Counting the bound states of a double Gaussian well

In the continuum in three dimensions, H = −∇² + V(r) (ħ = 1, mass ½), with V(r) = −50e^(−r²) − 30e^(−4r²). For E = 0, −10 and −30, limit the number N(ℓ) of levels below E with angular momentum ℓ, and the total Σ(2ℓ + 1)N(ℓ).

Limits and their constants are rounded outwards to the digits shown (lower ones down, upper ones up), before being turned into whole counts. The tables' limits and the percentages come from the printed numbers.

In t = ln r, N(ℓ) counts the levels of −d²/dt² − q below −λ², where λ = ℓ + ½ and q = r²(E − V). At E = 0, q = 50r²e^(−r²) + 30r²e^(−4r²), which peaks at r ≈ 0.95. As q ≤ 19.04 ≤ 4.5², only ℓ ≤ 3 can count (Hardy). Each nodal interval needs its own share of ∫q₊^p dt, where q₊ = max(q, 0) (Bargmann for p = 1, otherwise Glaser–Martin–Grosse–Thirring):
∫q₊ dt = 115/4 = 28.75, times 1/2, gives N ≤ 14.38/λ
∫q₊² dt = 12145/32 ≈ 379.53, times 3/16, gives N ≤ 71.17/λ³
∫q₊⁴ dt ≈ 96639, times 945/8192, gives N ≤ 11150/λ⁷
∫√q₊ dt ≈ 9.7774, times 2/π, gives N ≤ 6.23, as V is monotonic (Calogero–Cohn)
Solvable wells in t, with y ∝ r^b, give both limits. Morse's c + A(2y − y²) has ⌈(√A − √(λ² − c))/|b| − ½⌉ levels. Pöschl and Teller's c + Ay/(1 + y)² has ⌈(√(A + b²/4) − 2√(λ² − c))/b − ½⌉ levels. A negative count means none. Interval arithmetic proves:
(a) Aimed at ℓ = 2, y = (r/0.95)^(3/4) allows q ≥ −21.68 + 40(2y − y²), so N ≥ ⌈7.932 − 4√(λ² + 21.68)/3⌉.
(b) Aimed at ℓ = 0, y = (r/1.1)^(5/4) allows q ≥ −0.84 + 16(2y − y²), so N ≥ ⌈2.700 − 4√(λ² + 0.84)/5⌉.
(c) Aimed at ℓ = 2, y = (r/0.86)^(5/2) allows q ≤ 1.26 + 76y/(1 + y)², so N ≤ ⌈3.023 − 4√(λ² − 1.26)/5⌉ for λ² > 1.26.
(d) Aimed at ℓ = 0, y = (r/0.76)^(5/2) allows q ≤ 0.2 + 96y/(1 + y)², so N ≤ ⌈3.451 − 4√(λ² − 0.2)/5⌉.
The table has the three integral limits that depend on λ, which are to be rounded down, and the lettered ones, which are to be rounded up. Then come the range that all the limits prove, Calogero and Cohn's included, and the true N from a validated node count.
ℓ | p=1 | p=2 | p=4 | (a) | (b) | (c) | (d) | proved | N
0 | 28.8 | 570 | 1430000 | 1.68 | 1.86 | none | 3.28 | 2–4 | 3
1 | 9.59 | 21.1 | 653 | 1.40 | 1.29 | 2.23 | 2.31 | 2–3 | 2
2 | 5.76 | 4.56 | 18.3 | 0.88 | 0.56 | 1.24 | 1.49 | 1–2 | 2
3 | 4.11 | 1.66 | 1.74 | 0.16 | −0.20 | 0.38 | 0.68 | 1 | 1
The total, 26, is bracketed by 2 + 6 + 5 + 7 = 20 and 4 + 9 + 10 + 7 = 30. For ℓ ≤ 3, Bargmann alone allows 108, and all the integrals 51. Numerically, as λ rises from ½, N drops at λ ≈ 1.116, 2.503 and 3.777. These have Σλ ≈ 7.396 and Σλ³ ≈ 70.953, which are 51% and 99.7% of their Lieb–Thirring limits, 14.38 and 71.17.

At E = −10, q = 10r²(−1 + 5e^(−r²) + 3e^(−4r²)), which peaks at r ≈ 0.72 and vanishes at 1.27. As q ≤ 12.21 ≤ 3.5², only ℓ ≤ 2 can count. The integrals are about 15.697, 133.80, 14106 and 6.6547, so N ≤ 7.849/λ, 25.09/λ³, 1628/λ⁷ and 4.24.
(a) Aimed at ℓ = 2, y = r/0.72 allows q ≥ −9.97 + 22(2y − y²), so N ≥ ⌈4.190 − √(λ² + 9.97)⌉.
(b) Aimed at ℓ = 0, y = (r/0.76)^(3/2) allows q ≥ −0.53 + 12(2y − y²), so N ≥ ⌈1.809 − 2√(λ² + 0.53)/3⌉.
(c) Aimed at ℓ = 2, y = (r/0.67)³ allows q ≤ 1.82 + 44y/(1 + y)², so N ≤ ⌈1.767 − 2√(λ² − 1.82)/3⌉ for λ² > 1.82.
(d) Aimed at ℓ = 0, y = (r/0.6)^(5/2) allows q ≤ 0.09 + 56y/(1 + y)², so N ≤ ⌈2.535 − 4√(λ² − 0.09)/5⌉.
ℓ | p=1 | p=2 | p=4 | (a) | (b) | (c) | (d) | proved | N
0 | 15.7 | 201 | 209000 | 0.99 | 1.22 | none | 2.22 | 2–3 | 2
1 | 5.24 | 7.44 | 95.3 | 0.69 | 0.69 | 1.33 | 1.36 | 1–2 | 1
2 | 3.14 | 1.61 | 2.67 | 0.16 | 0.07 | 0.37 | 0.55 | 1 | 1
The total, 10, is bracketed by 2 + 3 + 5 = 10 and 3 + 6 + 5 = 14.

At E = −30, q = 10r²(−3 + 5e^(−r²) + 3e^(−4r²)), which peaks at r ≈ 0.49 and vanishes at 0.777. As q ≤ 5 ≤ 2.5², only ℓ ≤ 1 can count. The integrals are about 5.6897, 19.423, 337.98 and 3.8755, so N ≤ 2.845/λ, 3.642/λ³, 38.99/λ⁷ and 2.47.
(a) Aimed at ℓ = 0, y = (r/0.49)^(3/2) allows q ≥ −0.53 + 5(2y − y²), so N ≥ ⌈0.990 − 2√(λ² + 0.53)/3⌉.
(b) Aimed at ℓ = 1, y = (r/0.47)³ allows q ≤ 0.57 + 18y/(1 + y)², so N ≤ ⌈1.000 − 2√(λ² − 0.57)/3⌉ for λ² > 0.57.
(c) Aimed at ℓ = 0, y = (r/0.4)³ allows q ≤ 0.13 + 24y/(1 + y)², so N ≤ ⌈1.208 − 2√(λ² − 0.13)/3⌉.
ℓ | p=1 | p=2 | p=4 | (a) | (b) | (c) | proved | N
0 | 5.69 | 29.2 | 5000 | 0.40 | none | 0.98 | 1 | 1
1 | 1.90 | 1.08 | 2.29 | −0.13 | 0.14 | 0.24 | 0–1 | 0
The total, 1, is bracketed by 1 and 1 + 3 = 4.